Choosing N-representability conditions beyond P, Q and G: 8 electrons in 6 orbitals of the triplet O[Si]O with its O1–Si–O3–H5 dihedral at 0°

The triplet H₂O₂Si (SMILES O[Si]O, with its heavy atoms numbered from the left), turned about its Si–O3 bond so that the dihedral O1–Si–O3–H5 is 0° (from 77°). Bond lengths in Å: Si–O3 1.65. We keep 8 electrons in 6 localized ROHF/def2-SVP orbitals of the triplet, and freeze the other 24. Filled in the mean field: 1 = σ(Si–O3), 2 = sp(O3), 3 = p(O3). Half filled: 4 = sp(Si), 5 = p(Si). Empty: 6 = σ*(Si–O3).

H = Σ h_pq E_pq + ½ Σ (pq|rs)(E_pq E_rs − δ_qr E_ps), where E_pq = a_p†a_q + b_p†b_q, and a and b annihilate up and down electrons. Our bounds are for this finite model, defined by these rounded integrals, with h_pq = h_qp, (pq|rs) = (qp|rs) = (rs|pq) and all others zero. Repulsion integrals under 6 were replaced by their mean field. All energies are in millihartree.
h11 = −4792, h22 = −4432, h33 = −4253, h44 = −2374, h55 = −2223, h66 = −2720, h12 = −279, h14 = 302, h16 = 579, h24 = 4, h26 = −39, h34 = 1, h35 = 344, h46 = −394
(11|11) = 817, (11|22) = 601, (11|33) = 648, (11|44) = 315, (11|55) = 318, (11|66) = 502, (22|22) = 834, (22|33) = 664, (22|44) = 248, (22|55) = 259, (22|66) = 393, (33|33) = 712, (33|44) = 261, (33|55) = 280, (33|66) = 418, (44|44) = 441, (44|55) = 363, (44|66) = 326, (55|55) = 362, (55|66) = 322, (66|66) = 414
(12|12) = 45, (13|13) = 79, (14|14) = 23, (15|15) = 8, (16|16) = 97, (23|23) = 64, (26|26) = 21, (35|35) = 28, (36|36) = 18, (45|45) = 73, (46|46) = 35, (56|56) = 21
(11|12) = 12, (11|14) = −83, (11|16) = −132, (11|26) = −11, (11|35) = −60, (11|46) = 86, (22|12) = 52, (22|14) = −66, (22|16) = −127, (22|26) = 34, (22|35) = −92, (22|46) = 69, (33|12) = 25, (33|14) = −70, (33|16) = −127, (33|26) = 16, (33|35) = −94, (33|46) = 72, (44|14) = 22, (44|16) = 15, (44|26) = −11, (44|35) = 19, (44|46) = −24, (55|14) = 14, (55|16) = 18, (55|26) = −14, (55|35) = 18, (66|12) = −7, (66|14) = −25, (66|16) = −31, (66|26) = −17, (66|35) = −15, (66|46) = 32
(12|16) = −14, (12|24) = −8, (12|26) = −9, (12|35) = −6, (13|23) = 36, (13|25) = −11, (13|34) = −9, (13|36) = −16, (13|45) = 18, (13|56) = 20, (14|16) = 39, (14|35) = 19, (14|46) = −13, (15|36) = 10, (15|45) = 16, (15|56) = 8, (16|26) = −14, (16|35) = 38, (16|46) = −19, (23|25) = −17, (23|36) = −6, (26|35) = −9, (34|36) = 7, (34|45) = 9, (35|46) = −10, (36|45) = 9, (45|56) = 15

How cheaply can we bound the energy E of the lowest triplet to within 0.07? The variational 2-RDM (two-electron reduced density matrix) lower bound, or bootstrap, is a semidefinite program. Its unknowns are the one- and two-body moments (expectation values), and it minimizes ⟨H⟩ under conditions that the true state meets. The moments that it finds, the minimizer, need not be those of any state. They can be taken real, and averaged over spin rotations. For an open shell, averaging over rotations makes the program smaller but the bound weaker. We start with the sum rules ⟨N⟩ = 8, ⟨E_pq N⟩ = 8⟨E_pq⟩ and ⟨S²⟩ = 2, and with ⟨O†O⟩ ≥ 0 for every O that removes two electrons (the P condition), adds two (Q) or moves one (G). At each step we try further conditions, going on to larger ones, up to a limit, if none gains much. We shortlist them by their results, and from that list keep the cheapest that meets the target, or else the cheapest that gains at least half as much as the best.

For orbital 1, say, α1 = a1†a1, β1 = b1†b1, α1′ = 1 − α1, n1 = E11, m1 = 2 − n1, q1 = n1 − 1, S1 is its spin, and z1 and s1 project on zero and single occupation. A configuration lists the number of electrons in each orbital. The upper bound comes from a trial state, here the lowest triplet eigenvector, at −18328.347. Its main configurations, with their weights rounded down, are 222110 99.3%, 022112 0.23%, 121121 0.10%, 022211 0.05%, 112112 0.05%, 122111 0.03%. Numbers are computed in floating point unless they are called proved. Proved bounds are rounded outwards. Unproved energies and gains can be off by 1 in their last digit, as we round them so that they add up. Working uses the printed numbers, an expectation value given without working uses the unrounded moments, and a 0 may be a small number rounded.

Step 1. P, Q and G give −18330.019, which leaves a gap of 1.672. We show a few of the moments, rounded, in units of 10⁻⁴. We mostly pick ones that differ a lot from the trial state's, or that a test below depends on.
moment | meaning | trial state | minimizer
q4 | excess electrons in sp(Si) | 9 | 75
q5 | excess electrons in p(Si) | 19 | −42
s4 | sp(Si) singly occupied | 9984 | 9923
S1·S4 | spin correlation of σ(Si–O3) and sp(Si) | 1 | 15
S1·S5 | spin correlation of σ(Si–O3) and p(Si) | 1 | 13
S5·S6 | spin correlation of p(Si) and σ*(Si–O3) | 3 | 11
E61² | a pair from σ(Si–O3) to σ*(Si–O3) | −962 | −1085
Against the trial state, the minimizer changes the terms of H that move no electrons by +2.70. Among the others, it saves most on moving a pair from σ(Si–O3) to σ*(Si–O3) (−1.19), then an electron from σ(Si–O3) to σ*(Si–O3) (−0.84), then an electron from σ(Si–O3) to sp(O3) (−0.47).

To find the numbered tests, we scan thousands of simple inequalities at the minimizer, and pick a few that it breaks, favouring short ones with a large estimated gain. For contrast, we sometimes add one that it meets.

(1) While p(Si) holds one electron, the other orbitals have spin ½ or 3/2, to make 1 in all. Then S5·S = ½(S² + S5² − (S − S5)²) is 1 or −½. So S5·S ≤ s5.
⟨S5·S⟩ = ⟨¾ s5 + S1·S5 + S2·S5 + S3·S5 + S4·S5 + S5·S6⟩ = ¾(9951) + 13 + 4 + (−3) + 2478 + 11 ≈ 9966
⟨s5 − S5·S⟩ = 9951 − 9966 = −15, which is impossible. The trial state gives 1.9.

(2) X = α5 + β5 − α3′ takes integer values, so X(X − 1) ≥ 0.
⟨½X(X − 1)⟩ = ⟨α3′ − α3′α5 − α3′β5 + α5β5⟩ = 19 − 17 − 14 + 4 = −8, which is impossible. The trial state gives 9.6.

(3) The spin of sp(Si) can couple to σ(Si–O3) only while that holds one electron, and S1·S4 is −¾ in a singlet and ¼ in a triplet. So S1·S4 ≤ ¼ s1.
⟨¼ s1 − S1·S4⟩ = ¼(30) − 15 = −7.5, which is impossible. The trial state gives 5.6. Mixing in 7.5/13.1 ≈ 57% of the trial state would repair it, so alone it can close at most that much of the gap.

Erdahl's T1 condition is ⟨O†O + OO†⟩ ≥ 0 for any sum O of products of three annihilators. The three-body terms cancel. T2 is like T1, but for products of a creator followed by two annihilators. Braces limit O to some orbitals. Three sets in braces give the orbitals for each of O's three factors. Doublet or quartet limits O to that spin. We can ask that a few orbitals have a positive reduced density matrix, with only the electron numbers and spins that the other orbitals can complete. Its higher moments are new unknowns, shared with any other condition on those orbitals.
A condition's cost is its number of Lagrange multipliers: one for an equation or inequality, and r(r + 1)/2 for each spin block with r rows, which makes 2034 for P, Q and G. Its least eigenvalue is that of its matrix at the current minimizer, in the moments' units, with a row for each distinct product of operators. Its gain is the rise in the bound when we add it and solve again. A density matrix has a row for each allowed state. Higher moments are chosen to make the least eigenvalue as large as possible, even where kept conditions share them.
To search for good orbitals for a type of condition, we estimate the gains of many choices, solve with up to three of the most promising, and list the best. Other candidates may just take the orbitals of a numbered test. In all we solve with 15 conditions, and list 9.
condition | cost | least eigenvalue | gain
(3) alone | 1 | – | 0.045
(1) alone | 1 | – | 0.046
(1) for every choice of orbitals | 6 | – | 0.152
density matrix of {3,5} | 14 | −3.2 | 0.072
density matrix of {1,4} | 14 | −4.7 | 0.063
(2) for every choice of orbitals | 30 | – | 0.043
T1 on {1,4,6} | 37 | −19 | 0.239
T1 on {4}{4,6}{1,2,6} | 39 | −22 | 0.272
quartet T2 on {1,4,6} | 45 | −4.9 | 0.041
We keep (1) for every choice of orbitals, and the gap falls to 1.520.

Step 2.
moment | meaning | trial state | minimizer
q4 | excess electrons in sp(Si) | 9 | 49
q5 | excess electrons in p(Si) | 19 | −11
s4 | sp(Si) singly occupied | 9984 | 9950
S1·S4 | spin correlation of σ(Si–O3) and sp(Si) | 1 | 12
E61 | an electron from σ(Si–O3) to σ*(Si–O3) | 126 | 123

(4) X = m3 − q5, or 3 less the electrons in p(O3) and p(Si), takes integer values, so X² ≥ X.
⟨X⟩ = ⟨m3 − q5⟩ = 41 − (−11) = 52
⟨X²⟩ = ⟨1 + m3 + 2 z3 − s5 − 2 m3q5⟩ = 10000 + 41 + 2(4) − 9981 − 2(21) = 26
⟨½X(X − 1)⟩ = ½(26) − ½(52) = −13, which is impossible. The trial state gives 1.8.

(5) Let T = S4 + S6, the spin of sp(Si) and σ*(Si–O3), and R = S − T. They must couple to spin 1, so T·S = ½(S² + T² − R²) is 0 if T² = 0, and otherwise has these ranges: T² = ¾, −½ to 1; T² = 2, −1 to 2. So 4 T² − 3 T·S ≥ 0.
⟨T²⟩ = ⟨¾ s4 + ¾ s6 + 2 S4·S6⟩ = ¾(9950) + ¾(15) + 2(−12) ≈ 7450
⟨T·R⟩ = ⟨S1·S4 + S2·S4 + S3·S4 + S4·S5 + S1·S6 + S2·S6 + S3·S6 + S5·S6⟩ = 12 + 3 + 1 + 2484 + (−2) + (−2) + 5 + 8 = 2509
With T·S = T² + T·R, ⟨4 T² − 3 T·S⟩ = ⟨T² − 3 T·R⟩ = 7450 − 3(2509) = −77, which is impossible. The trial state gives 33. So alone it can close at most 77/110 ≈ 70% of the gap.

(6) An orbital that is empty or doubly occupied acts as a spin ½ (Anderson's pseudospin), which adding a pair flips. W = ¼[(n5 − 1)(n6 − 1) − (E56² + E65²)] is a product of the pseudospins of p(Si) and σ*(Si–O3). It is ¼ or −¾ if neither is singly occupied, and otherwise 0. So W ≤ ¼(1 − s5).
⟨¼(1 − s5) − W⟩ = ⟨¼ + ¼ q5 − ¼ s5 − ¼ q5n6 + ½ E65²⟩ = 2500 + ¼(−11) − ¼(9981) − ¼(12) + ½(−3) = −2.5, which is impossible. The trial state gives 5.8. So alone it can close at most 2.5/8.3 ≈ 30% of the gap.

(7) Let T = S2 + S4 + S6, the spin of sp(O3), sp(Si) and σ*(Si–O3), and X = s4 − s2 − s6. If just 4 is singly occupied, X = 1 and a spin is left over, so T² ≥ ¾. Otherwise X ≤ 0. So T² ≥ ¾X.
⟨T² − ¾X⟩ = ⟨(3/2) s2 + (3/2) s6 + 2 S2·S4 + 2 S2·S6 + 2 S4·S6⟩ = (3/2)(16) + (3/2)(15) + 2(3) + 2(−2) + 2(−12) = 24.5, so it holds. The trial state gives 48.

T2′ extends T2 by letting each of its two squares add its own single annihilators, on any of the same orbitals, to O.
We solve with 15 conditions, and list 11.
condition | cost | least eigenvalue | gain
(5) alone | 1 | – | 0.055
(6) alone | 1 | – | 0.004
density matrix of {3,5} | 14 | −2.8 | 0.094
(5) for every choice of orbitals | 15 | – | 0.055
(4) for every choice of orbitals | 15 | – | 0.066
(6) for every choice of orbitals | 30 | – | 0.004
T1 on {4}{4,6}{1,2,6} | 39 | −16 | 0.160
quartet T2 on {1,4,6} | 45 | −9.8 | 0.075
T1 on {4,6}{1,4,6}{2,4,6} | 115 | −17 | 0.236
T2′ on {5}†{1,6}{1,4,6} | 142 | −20 | 0.259
T2 on {3,5}†{1,4}{1,4,6} | 157 | −28 | 0.421
The last addition has raised the gain of quartet T2 on {1,4,6} from 0.041 to 0.075. We keep T1 on {4,6}{1,4,6}{2,4,6}, and the gap falls to 1.284.

Step 3.
moment | meaning | trial state | minimizer
q4 | excess electrons in sp(Si) | 9 | 36
q5 | excess electrons in p(Si) | 19 | −1
z1 | σ(Si–O3) empty | 29 | 31
S1·S5 | spin correlation of σ(Si–O3) and p(Si) | 1 | 10
E61 | an electron from σ(Si–O3) to σ*(Si–O3) | 126 | 122

(8) The spin of p(Si) can couple to σ(Si–O3) only while that holds one electron. So S1·S5 ≤ ¼ s1.
⟨¼ s1 − S1·S5⟩ = ¼(30) − 10 = −2.5, which is impossible. The trial state gives 5.6.

(9) Let T = S3 + S5, the spin of p(O3) and p(Si), and R = S − T. They must couple to spin 1, so T·S = ½(S² + T² − R²) is 0 if T² = 0, and otherwise has these ranges: T² = ¾, −½ to 1; T² = 2, −1 to 2. So 4 T² − 3 T·S ≥ 0.
⟨T²⟩ = ⟨¾ s3 + ¾ s5 + 2 S3·S5⟩ = ¾(29) + ¾(9990) + 2(−11) ≈ 7492
⟨T·R⟩ = ⟨S1·S3 + S2·S3 + S3·S4 + S3·S6 + S1·S5 + S2·S5 + S4·S5 + S5·S6⟩ = −5 + (−1) + 2 + 4 + 10 + 3 + 2489 + 6 = 2508
With T·S = T² + T·R, ⟨4 T² − 3 T·S⟩ = ⟨T² − 3 T·R⟩ = 7492 − 3(2508) = −32, which is impossible. The trial state gives 9.3. So alone it can close at most 32/41.3 ≈ 77% of the gap.

We solve with 20 conditions, and list 12.
condition | cost | least eigenvalue | gain
(9) alone | 1 | – | 0.044
density matrix of {1,5} | 14 | −1.2 | 0.004
(9) for every choice of orbitals | 15 | – | 0.058
T2′ on {6}†{5}{6} | 22 | −0.92 | 0.000
(8) for every choice of orbitals | 30 | – | 0.014
T1 on {1,5,6} | 37 | −6.2 | 0.027
quartet T2 on {1,4,6} | 45 | −6.3 | 0.043
T1 on {5}{1,4,6}{1,4,6} | 51 | −19 | 0.157
T2 on {3,5}†{1,4}{1,4,6} | 157 | −21 | 0.269
T1 on {1,4,5,6} | 220 | −19 | 0.171
density matrices of {1,4,6}, {1,5,6} and {4,5,6} | 231 | −2.0 | 0.378
T2′ on {1,4,6}†{5}{1,4,6} | 396 | −39 | 0.305
We keep T2 on {3,5}†{1,4}{1,4,6}, and the gap falls to 1.015.

Step 4.
moment | meaning | trial state | minimizer
q4 | excess electrons in sp(Si) | 9 | 31
q5 | excess electrons in p(Si) | 19 | −2
s4 | sp(Si) singly occupied | 9984 | 9967
E61 | an electron from σ(Si–O3) to σ*(Si–O3) | 126 | 121
E61² | a pair from σ(Si–O3) to σ*(Si–O3) | −962 | −1009
Against the trial state, the minimizer changes the terms of H that move no electrons by +1.49. Among the others, it saves most on moving an electron from σ(Si–O3) to σ*(Si–O3) (−0.60), then a pair from σ(Si–O3) to σ*(Si–O3) (−0.46), then two electrons from σ(Si–O3) and p(O3) to sp(Si) and p(Si) (−0.42).

We solve with 26 conditions, and list 11.
condition | cost | least eigenvalue | gain
T2′ on {4,6} | 81 | −3.1 | 0.006
T1 on {1,2,5,6} | 220 | −7.5 | 0.055
density matrices of {1,4,6}, {1,5,6} and {4,5,6} | 231 | −1.2 | 0.191
quartet T2 on {1,4,5,6} | 300 | −4.2 | 0.035
T1 on {3,5}{4,6}{1,2,4,6} | 355 | −12 | 0.182
T2′ on {1,4,6}†{5}{1,4,6} | 396 | −12 | 0.098
T1 on {3,5}{4,5,6}{1,2,4,5,6} | 808 | −12 | 0.247
T1 on {1,3,4,5,6} | 875 | −7.7 | 0.186
T2′ on {1,2,4,6}†{5}{1,2,4,6} | 1039 | −16 | 0.155
T2 on {1,4,5,6}†{4,5}{1,3,5,6} | 2236 | −14 | 0.265
all of T1 | 2695 | −12 | 0.463
We keep T1 on {3,5}{4,5,6}{1,2,4,5,6}, and the gap falls to 0.768.

Step 5.
moment | meaning | trial state | minimizer
q4 | excess electrons in sp(Si) | 9 | 23
q5 | excess electrons in p(Si) | 19 | 8
s4 | sp(Si) singly occupied | 9984 | 9973
E61 | an electron from σ(Si–O3) to σ*(Si–O3) | 126 | 114
E51E43 | electrons from σ(Si–O3) to p(Si) and from p(O3) to sp(Si) | 155 | 270

Three-positivity is ⟨O†O⟩ ≥ 0 for every O with terms of degree one and three, with the three-body moments as new unknowns.
We solve with 14 conditions, and list 6.
condition | cost | least eigenvalue | gain
quartet T2 on {1,2,4,6} | 300 | −0.34 | 0.003
three-positivity on {1,4,6} | 1094 | −1.0 | 0.042
T2′ on {1,2,3,4,5}†{5,6}{2,4,6} | 2603 | −6.6 | 0.317
all of T1 | 2695 | −7.4 | 0.216
T2′ on {1,4,5,6} | 2928 | −7.8 | 0.072
three-positivity on {1,4,5,6} | 5732 | −4.1 | 0.214
We keep T2′ on {1,2,3,4,5}†{5,6}{2,4,6}, and the gap falls to 0.451.

Step 6.
moment | meaning | trial state | minimizer
q4 | excess electrons in sp(Si) | 9 | 24
s4 | sp(Si) singly occupied | 9984 | 9970
E61 | an electron from σ(Si–O3) to σ*(Si–O3) | 126 | 121
E45E65 | electrons from p(Si) to sp(Si) and from p(Si) to σ*(Si–O3) | 0 | −11
E61E53 | electrons from σ(Si–O3) to σ*(Si–O3) and from p(O3) to p(Si) | −431 | −454

(10) This tests the amplitude for moving two electrons from p(Si) to sp(Si) and σ*(Si–O3) with the T1 operators u = a4b4a6, v = a4a5b5, w = a1a4b6 and x = a5b5a6, writing (u,v) for ⟨u†v + vu†⟩.
(u,u) = ⟨α4β4α6 + α4′β4′α6′⟩ = ⟨1 − α4 − β4 − α6 + α4β4 + α4α6 + β4α6⟩ = 10000 − 5012 − 5012 − 51 + 27 + 26 + 28 = 6
(v,v) = ⟨α4α5β5 + α4′α5′β5′⟩ = ⟨1 − α4 − α5 − β5 + α4α5 + α4β5 + α5β5⟩ = 10000 − 5012 − 5006 − 5006 + 3335 + 1678 + 18 = 7
(w,w) = ⟨α1α4β6 + α1′α4′β6′⟩ = ⟨α1′ − α1′α4 − α1′β6 + α4β6⟩ = 44 − 26 − 33 + 28 = 13
(x,x) = ⟨α5β5α6 + α5′β5′α6′⟩ = ⟨1 − α5 − β5 − α6 + α5β5 + α5α6 + β5α6⟩ = 10000 − 5006 − 5006 − 51 + 18 + 31 + 28 = 14
(u,v) = ⟨−a6†b4†b5a5⟩ = 5
(u,w) = ⟨a6†b4†b6a1⟩ = −5
(u,x) = ⟨a5†b5†b4a4⟩ = −4
(v,w) = ⟨−a1†b6†b5a5⟩ = 2
(v,x) = ⟨−a6†a4 + a6†a4α5 + a6†a4β5⟩ = −17 + 10 + 12 = 5
(w,x) = 0
For O = 2u − 2v + w + x, (O,O) = 4(6) + 4(7) + 13 + 14 − 8(5) + 4(−5) + 4(−4) − 4(2) − 4(5) + 2(0) = −25, which is impossible. The trial state gives 47. So alone it can close at most 25/72 ≈ 35% of the gap.

We solve with 11 conditions, and list 8.
condition | cost | least eigenvalue | gain
(10) alone | 1 | – | 0.006
(10) with any coefficients | 10 | −2.7 | 0.006
density matrices of all pairs | 210 | −0.19 | 0.001
density matrices of {1,4,5,6} and {3,4,5,6} | 852 | −0.50 | 0.247
three-positivity on {4,5,6} | 1094 | −3.0 | 0.011
all of T1 | 2695 | −8.6 | 0.122
quartet T2 | 4095 | −2.1 | 0.014
T2 on {1,4,5,6}†{4,5,6}{1,2,3,4,5} | 6636 | −11 | 0.106
We keep the density matrices of {1,4,5,6} and {3,4,5,6}, and the gap falls to 0.204.

Step 7. The unit is now 10⁻⁵.
moment | meaning | trial state | minimizer
q4 | excess electrons in sp(Si) | 94 | 146
s4 | sp(Si) singly occupied | 99838 | 99782
S2·S4 | spin correlation of sp(O3) and sp(Si) | 3 | 16
E61 | an electron from σ(Si–O3) to σ*(Si–O3) | 1261 | 1252
E61E53 | electrons from σ(Si–O3) to σ*(Si–O3) and from p(O3) to p(Si) | −4307 | −4470
Against the trial state, the minimizer changes the terms of H that move no electrons by +0.469. Among the others, it saves most on moving two electrons from σ(Si–O3) and p(O3) to p(Si) and σ*(Si–O3) (−0.145), then an electron from σ(Si–O3) to σ*(Si–O3) (−0.093), then two electrons from σ(Si–O3) and p(O3) to sp(Si) and p(Si) (−0.091).

We solve with 8 conditions, and list 6.
condition | cost | least eigenvalue | gain
density matrices of {1,2,3}, {1,2,4}, {1,2,5} and {1,2,6} | 308 | −0.51 | 0.008
three-positivity on {1,2,4} | 1094 | −1.8 | 0.004
all of T1 | 2695 | −20 | 0.028
T2′ on {1,3,4,5,6} | 10455 | −32 | 0.034
three-positivity on {1,3,4,5,6} | 21330 | −18 | 0.128
all of T2′ | 30201 | −48 | 0.191
We keep all of T2′, and the gap falls to 0.013.

These seven additions cost 34742, and meet the target. Leaving out each addition in turn would lose 0.000, 0.000, 0.000, 0.000, 0.000, 0.028 and 0.191. So T2′ on {1,2,3,4,5}†{5,6}{2,4,6}, the costliest that the target can spare, could now be dropped, which would save 2603 and leave a gap of 0.013. For comparison, P, Q and G would leave 0.578 with all of T1 at a cost of 2695, or 0.041 with all of T2′ at a cost of 30201.

For the member of the multiplet with Sz = S, which S₊ annihilates, instead of the average over rotations, P, Q and G alone would cost 5772 and leave an energy gap of 0.020.

For the conditions that we kept, the Lagrange multipliers write H as a constant plus terms with nonnegative expectation values (a sum-of-squares certificate, too long to print). Rounding them and the trial state, checking in exact arithmetic and rounding the result outwards proves −18328.360 ≤ E ≤ −18328.346.
Evaluating the certificate in the trial state shows where the remaining gap is, rounded so as to add up: 0.001 in P, 0.001 in Q, 0.003 in the density matrices of {1,4,5,6} and {3,4,5,6} and 0.008 in all of T2′. The other conditions have under 0.001 each.